Ground-space overlaps and the gap of a 5-state chain with a matrix-product ground state

On an infinite chain with the states |0⟩, |1⟩, |2⟩, |3⟩, |4⟩, Ω has amplitudes ⋯A(s₁)A(s₂)⋯, where
A(0) = [[1,0,0], [0,−1,0], [0,0,−1]]
A(1) = [[1,0,0], [0,1,0], [0,0,−2]]
A(2) = [[0,1,0], [0,0,1], [−1,0,0]]
A(3) = [[0,0,1], [1,0,0], [0,−1,0]]
A(4) = [[0,0,1], [−2,0,0], [0,−2,0]]
In H = Σhᵢ, each h projects 2 adjacent sites on the kernel of their density matrix in Ω. Bound the bulk gap Δ.

All bounds are rounded outwards (lower ones down, upper ones up). Percentages come from the printed bounds.

The entries of A(s₁)A(s₂) give the 2-site states that occur in Ω:
(1,1): |00⟩ + |01⟩ + |10⟩ + |11⟩ + |23⟩ − 2|24⟩ − |32⟩ − |42⟩
(1,2): |02⟩ + |12⟩ − |20⟩ + |21⟩ − |33⟩ − 2|34⟩ − |43⟩ − 2|44⟩
(1,3): |03⟩ + |04⟩ + |13⟩ + |14⟩ + |22⟩ − |30⟩ − 2|31⟩ − |40⟩ − 2|41⟩
(2,1): −|03⟩ + 2|04⟩ + |13⟩ − 2|14⟩ − |22⟩ + |30⟩ + |31⟩ − 2|40⟩ − 2|41⟩
(2,2): |00⟩ − |01⟩ − |10⟩ + |11⟩ − |23⟩ − 2|24⟩ + |32⟩ − 2|42⟩
(2,3): −|02⟩ + |12⟩ − |20⟩ − 2|21⟩ + |33⟩ + |34⟩ − 2|43⟩ − 2|44⟩
(3,1): |02⟩ + 2|12⟩ − |20⟩ − |21⟩ − |33⟩ + 2|34⟩ − 2|43⟩ + 4|44⟩
(3,2): |03⟩ + 2|04⟩ + 2|13⟩ + 4|14⟩ − |22⟩ + |30⟩ − |31⟩ + 2|40⟩ − 2|41⟩
(3,3): |00⟩ + 2|01⟩ + 2|10⟩ + 4|11⟩ − |23⟩ − |24⟩ − |32⟩ − 2|42⟩
They span 9 of 25 dimensions. Products of length 2 span all 3×3 matrices and 3 sites have exactly 9 zero-energy states. So on any longer stretch those differ only by their end indices, and Ω is the infinite chain's only one.

Lower bounds. Let εₘ be the least nonzero level of m consecutive terms with open ends. Terms more than 1 apart commute, so their products are ≥ 0, and ‖h‖ ≤ 1. Squaring the block and adding its translates, as Knabe did, then gives Δ ≥ (mεₘ − 1)/(m − 1), which no length below makes positive. A semidefinite program also finds a γ for which H² − γH splits into positive m-term pieces and positive distant products, so Δ ≥ γ.
m | largest matrix | εₘ ≥ | unknowns in the program | γ | seconds
2 | 42 | 0.0835 | 51 | fails (≈ −0.50) | 0.04
3 | 209 | 0.0904 | 2301 | 0.0250 | 5

The transfer map E(X) = ΣA(s)XA(s)ᵀ is [[2,1,2], [5,2,1], [1,5,5]] on X₁₁,X₂₂,X₃₃ and [[0,1,−1], [3,−1,−1], [−1,−3,−3]] on X₁₂,X₂₃,X₃₁ (likewise transposed). From (x − 8)(x² − x + 4)(x³ + 4x² − 4x − 20)² = 0 its top eigenvalue is λ = 8, with left eigenvector L = diag(1, 1, 1) and right R = diag(13, 16, 31). The next in modulus is −3.53, so the correlation length is 1.22.

Inner products of n-site ground states are entries of Eⁿ, here block by block:
E²: [[11,14,15], [21,14,17], [32,36,32]]; [[4,2,2], [−2,7,1], [−6,11,13]]
E³: [[107,114,111], [129,134,141], [276,264,260]]; [[4,−4,−12], [20,−12,−8], [20,−56,−44]]
They fix δ = ‖G_XY G_YZ − G_XYZ‖, where G projects on the zero-energy states of adjacent stretches X, Y, Z. Following Fannes, Nachtergaele and Werner, cover the chain by blocks XY of m terms, s = |X| = |Z| sites apart. Each is at least εₘ(1 − G), and those projectors add up to an operator with gap at least 1 − 2δ. Averaging over the s placements gives Δ ≥ (s/m)εₘ(1 − 2δ):
2+1+2 sites: δ ≤ 0.787, no bound
2+2+2 sites: δ ≤ 0.385, Δ ≥ (2/3)·0.0904·0.23 ≥ 0.0138
Nachtergaele's martingale method instead sorts an excitation by the leftmost site Z at which it leaves the ground space. If YZ has n sites and m terms, X is infinite and δ√n < 1, then Δ ≥ εₘ(1 − δ√n)²/m:
∞+2+1 sites: δ ≤ 0.401, δ√3 ≤ 0.695, Δ ≥ 0.0835·0.305²/2 ≥ 0.00388
∞+3+1 sites: δ ≤ 0.213, δ√4 ≤ 0.426, Δ ≥ 0.0904·0.574²/3 ≥ 0.00992

One site has density matrix [[60,59,0,0,0], [59,153,0,0,0], [0,0,60,0,0], [0,0,0,60,37], [0,0,0,37,147]]/480. A single mode Σₓe^(ikx)(Oₓ − ⟨O⟩)Ω is orthogonal to Ω, so Δ is at most its energy f/S, where f and S are the Fourier sums over all x of ⟨O₀†HOₓ⟩ and of the connected Cₓ = ⟨O₀†Oₓ⟩. Cₓ and S come from unrounded values. The 9 best distinct bounds from the |s⟩⟨t|, with k the best multiple of π/2 or π/3 for each O:
O | ⟨O⟩ | C₀, C₁, C₂ | f | k | S | Δ ≤
|1⟩⟨0| | 59/480 | 0.110, 0.0247, 0.00198 | 0.119 + 0.0173 cos k | 0 | 0.160 | 0.852
|1⟩⟨2| | 0 | 1/8, −3/160, 41/2560 | 0.12563 + 0.0029300 cos k | π | 0.23502 | 0.523
|1⟩⟨3| | 0 | 1/8, −27/1280, 0.0163 | 0.126 − 0.00473 cos k | π | 0.225 | 0.582
|1⟩⟨4| | 0 | 49/160, −23/640, 13/1280 | 0.3166 + 0.004697 cos k | π | 5/12 | 0.749
|4⟩⟨0| | 0 | 1/8, −19/3840, −3/10240 | 0.08897 − 0.002931 cos k | 2π/3 | 0.1332 | 0.679
|4⟩⟨1| | 0 | 51/160, −23/640, 13/1280 | 0.2185 + 0.03740 cos k | π | 103/240 | 0.422
|4⟩⟨2| | 0 | 1/8, 19/480, 0.00785 | 0.0857 + 0.0210 cos k | 0 | 655/2864 | 0.467
|4⟩⟨3| | 37/480 | 0.119, −0.0273, −0.00168 | 0.094240 − 0.030962 cos k | 2π/3 | 0.15074 | 0.728
|4⟩⟨4| | 49/160 | 0.212, 0.00934, −17/51200 | 0.2244 − 0.07600 cos k | 0 | 0.2292 | 0.648
Optimizing a plane wave of one tensor that replaces the A's on 1, 2, 3 sites (36, 180, 900 parameters, 4 s) gives Δ ≤ 0.0775, 0.0664, 0.0651 at k = π.

So 0.0250 ≤ Δ ≤ 0.0651, a width of 62% of the upper bound. Overlapping blocks reach 21% of the upper bound, and the martingale method 15%.